Jaynes–Cummings–Hubbard model on the breathing pyrochlore lattice at filling 2

Each site of the infinite breathing pyrochlore lattice (up and down tetrahedra share corners) holds any number of photons a, and one two-level atom with lowering operator σ, so that n = a†a + σ†σ counts excitations. A site has 3 up bonds and 3 down bonds.
H = −Σ_up K_ij − 2 Σ_down K_ij + Σ u_i, with K_ij = a_i†a_j + h.c. and u = −200σ†σ − 200(a†σ + σ†a).
Bound e, the lowest energy per site at mean density ⟨n⟩ = 2.

Bounds and percentage ranges are rounded outwards (lower ends down, upper ends up), and the tail's coefficients down. Gaps and other percentages come from the printed numbers.

Anderson's bound writes H as a sum of overlapping cluster Hamiltonians h, each at least its lowest level. A chemical potential handles the density: replacing u by v = u + 73n shifts e by 146. Each h conserves N = Σ n, so small N can be diagonalized (levels at or near the minimum are rounded down, to certified floors). For the tail of large N, h is bounded by a sum of one-site floors, since ±K_ij ≤ n_i + n_j, and a tangent to the lower polariton, −100 − √(10000 + 40000n), gives u ≥ −1100401/3396 − (40000/849)n.
An up bond has h = −K₁₂ + (1/9)(v₁ + v₂). For N = 0…7 the lowest levels are 0, −28.126, −55.716, −57.354, −58.1563, −58.126, −57.485, −56.365. For whole n the floor is 1.8761n − 36.004 ≥ 1.8n − 36.004 on each end, so h ≥ 1.8N − 72.008, which is at least −57.608 from N = 8 on.
A down bond has 2 times the h of an up bond.
So e ≥ −146 + 3/2 × (−58.1563) + 3/2 × (−116.3126) ≥ −407.704.

Trial states bound e from above. The best Gutzwiller product of one-site states that was found has probabilities P(0), P(1), … ≈ <0.001, 0.237, 0.551, 0.188, 0.023, 0.001, <0.001, … with |⟨a⟩| = 1.03 and |⟨σ⟩| = 0.34. From its unrounded amplitudes, on-site energy −395.9758 and hopping −9.5776 give e ≤ −405.553. Products of clusters of 2 sites, holding 1/3 of the down bonds, give −405.590. Those of 3 sites, holding 1/6 of the up bonds and 1/2 of the down bonds, give −405.624.

In the table, a cluster's bonds first have equal weights within a class, each with its share of its ends. Then each u, n and bond gets its own weight. The chemical potential is optimized for every entry. Sectors up to the listed N are certified one by one, on symmetric states, which hold the lowest level by Perron–Frobenius. A 4-clique is four mutually bonded sites. Gaps from the reweighted bounds to −405.624 are relative to T = 9.59, the size of the hopping energy in the cluster product.
clusters | sites | N ≤ | states in the largest sector | e ≥ (equal) | e ≥ (reweighted) | gap | seconds
bonds | 2, 2 | 18 | 37 | −407.704 | −407.704 | 22% | 0.2
pairs of adjacent bonds of one class | 3, 3 | 19 | 742 | −406.940 | −406.897 | 13% | 3
triangles | 3, 3 | 13 | 126 | −406.885 | −406.885 | 13% | 0.5
4-cliques | 4, 4 | 16 | 599 | −406.517 | −406.517 | 9.3% | 1

For the 4-cliques, leaving the weights of n or of u unoptimized gives −406.517 or −406.517. With all weights free, also making equivalent sites agree on every P(n) up to n = 5 adds nothing visible. Thus −406.517 ≤ e ≤ −405.624, and the Gutzwiller bound is too high by 0.74% to 11% of T.

With the hopping scaled by s, using reweighted 4-cliques:
s | e ≥ | Gutzwiller e ≤
1/4 | −400.432 | −399.999
1/2 | −401.941 | −401.181
3/4 | −404.103 | −403.234
5/4 | −409.047 | −407.998
3/2 | −411.642 | −410.515
2 | −416.948 | −415.682
As e is concave in s, the true hopping energy at s = 1 is at least (−416.948 + 405.624)/1 = −11.324 and at most (−405.624 + 401.941)/0.5 = −7.366.